First hole band in a continuum model of twisted bilayer MoTe₂ at 3°, with a 10 meV bias

Take a moiré period of 6.7 nm and a mass of 0.6 mₑ, rounded so that a wave p = (h, j), in reciprocal vectors 60° apart, costs 74|p|² = 74(h² + hj + j²) meV. Summing over g = (1, 0), (−1, 1), (0, −1), and with illustrative couplings, one valley's holes see −22 Σ cos(g·r + 145°) + 5 in layer 1 and −22 Σ cos(g·r − 145°) − 5 in layer 2. Tunnelling out of layer 2 multiplies by −18 Σ exp(iq·r), over q = (−1/3, −1/3), (2/3, −1/3), (−1/3, 2/3). Bloch vector k has p = k + G + K in layer 1 and k + G − K in layer 2, with K = (1/3, 1/3). G is any reciprocal vector. With bands E₁(k) ≤ E₂(k) ≤ …, bound the first one's width W and the gap Δ = min E₂ − max E₁, and test whether the band is topological.

Bounds not marked as approximate are rounded outwards (lower ones down, upper ones up), scaled squared distances up and margins down. Percentages and bounds on W and Δ come from the printed numbers.

The potential is at least −64.9 and the tunnelling at most 54 in norm, so H ≥ 74|p|² − 118.9. Using that on the waves beyond a cutoff, in the Schur complement, gives a lower matrix to set against Ritz's. At Γ and ±K, combine each wave with its turns by 120°, which takes (1, 0) to (−1, 1), and by 240°, weighted by 1, ωᵐ and ω²ᵐ, with ω = exp(2πi/3). H conserves this rotation index m, and the waves with |p|² ≤ 1/3 give these small matrices:

k | m | layer: diagonal entry | size of coupling | lowest level ≤ | with more waves
Γ | 0 | 1: 74/3 + 5 − 22 cos 145° ≈ 47.69; 2: 74/3 − 5 − 22 cos 145° ≈ 37.69 | 36 | 6.35 | [4.69, 4.70]
Γ | 1 | 1: 74/3 + 5 − 22 cos 265° ≈ 31.584; 2: 74/3 − 5 − 22 cos 265° ≈ 21.584 | 18 | 7.91 | [2.35, 2.36]
Γ | 2 | 1: 74/3 + 5 − 22 cos 25° ≈ 9.73; 2: 74/3 − 5 − 22 cos 25° ≈ −0.27 | 18 | −13.95 | [−15.77, −15.76]
K | 0 | 1: 74/3 + 5 − 22 cos 145° ≈ 47.69; 2: −5 | 18√3 | −19.47 | [−24.69, −24.68]
K | 1 | 1: 74/3 + 5 − 22 cos 25° ≈ 9.73 | – | 9.73 | [−2.24, −2.23]
K | 2 | 1: 74/3 + 5 − 22 cos 265° ≈ 31.584 | – | 31.59 | [16.39, 16.40]
−K | 0 | 1: 5; 2: 74/3 − 5 − 22 cos 145° ≈ 37.69 | 18√3 | −13.85 | [−18.23, −18.22]
−K | 1 | 2: 74/3 − 5 − 22 cos 25° ≈ −0.27 | – | −0.27 | [−11.03, −11.02]
−K | 2 | 2: 74/3 − 5 − 22 cos 265° ≈ 21.584 | – | 21.59 | [10.04, 10.05]

In the whole zone |k| ≤ 1/√3, and one lower matrix serves for all levels below 4 if the omitted waves lie higher:

waves | omitted waves at least | upper − lower for E₁ and E₂ at the corners
24 | 74(√(13/3) − 1/√3)² − 118.9 ≈ 49 | up to about 1.8
42 | 74(√(19/3) − 1/√3)² − 118.9 ≈ 159 | up to about 0.050
72 | 74(√(31/3) − 1/√3)² − 118.9 ≈ 396 | up to about 0.00018

The rotations and a mirror with complex conjugation leave 1/6 of the zone, a triangle with corners Γ = (0, 0), K′ = (2/3, −1/3) and K = (1/3, 1/3) (K′ is equivalent to −K). Cut it into cells, and let μ ≤ E₁ be the lower matrix's least eigenvalue. For any point c, μ − 74|k − c|² is concave in k, so its least value at the corners bounds the whole cell. With rounded entries, four triangles give E₁ ≥ −26.47:

corners | μ there | c | 74 × squared distance to c | least difference
Γ, (1/3, −1/6), (1/6, 1/6) | −15.77, −17.55, −20.74 | (0.21, 0.09) | 5.27, 3.66, 0.33 | −21.21
(1/6, 1/6), (1/3, −1/6), K | −20.74, −17.55, −24.69 | (0.33, 0.18) | 2.15, 8.81, 1.78 | −26.47
(1/3, −1/6), (1/2, 0), K | −17.55, −21.17, −24.69 | (0.33, 0.18) | 8.81, 2.28, 1.78 | −26.47
(1/3, −1/6), K′, (1/2, 0) | −17.55, −18.23, −21.17 | (0.52, −0.09) | 4.08, 3.34, 0.50 | −21.67

From above, freeze each cell's lowest state at its centre. Its energy is convex in k, so the corners prove E₁ ≤ −11.70:

corners | frozen state's energy there
Γ, (1/3, −1/6), (1/6, 1/6) | −12.56, −15.17, −17.76
(1/6, 1/6), (1/3, −1/6), K | −20.39, −11.70, −22.46
(1/3, −1/6), (1/2, 0), K | −12.04, −20.85, −22.13
(1/3, −1/6), K′, (1/2, 0) | −15.70, −15.56, −18.21

E₂ is bounded from below like E₁, after adding to the lower matrix a large multiple of the projector on the centre's lowest state, which has rank one. Conversely, E₁ ≤ −24.6803 at K, E₁ ≥ −15.7611 at Γ and E₂ ≤ −11.0256 at −K, so Δ ≤ 4.7355 and W ≥ 8.9192. The slack is the distance to that, as a share of it. Now bisect the worst cell repeatedly, each half keeping its parent's bound if that is better. Here the corner values and distances aren't rounded.

triangles, at most | min E₁ ≥ | max E₁ ≤ | min E₂ ≥ | W ≤ | slack | time
4 | −26.43 | −11.70 | −13.16 | 14.73 | 65% | 0.1 s
16 | −24.69 | −15.33 | −11.48 | 9.36 | 4.9% | 0.6 s
64 | −24.6882 | −15.7610 | −11.0362 | 8.9272 | 0.090% | 1.8 s

So 8.9192 ≤ W ≤ 8.9272 and 4.7248 ≤ Δ ≤ 4.7355 meV. The band is isolated, with Δ/W ≥ 0.52, and has m = 2, 0 and 0 at Γ, K and −K. Up to sign, their sum is the Chern number modulo 3, so it isn't zero.

As the tunnelling varies from its 18 meV, these are the lowest state's m and the least margin by which it lies below the next:

tunnelling | Γ | K | −K
2 | 2, by 10 | 0, by 19 | 1, by 0.84
5 | 2, by 11 | 0, by 19 | 1, by 0.18
12 | 2, by 16 | 0, by 20 | 0, by 3.1
30 | 2, by 7.6 | 0, by 27 | 0, by 16

So bands 1 and 2 touch at −K between 5 and 12.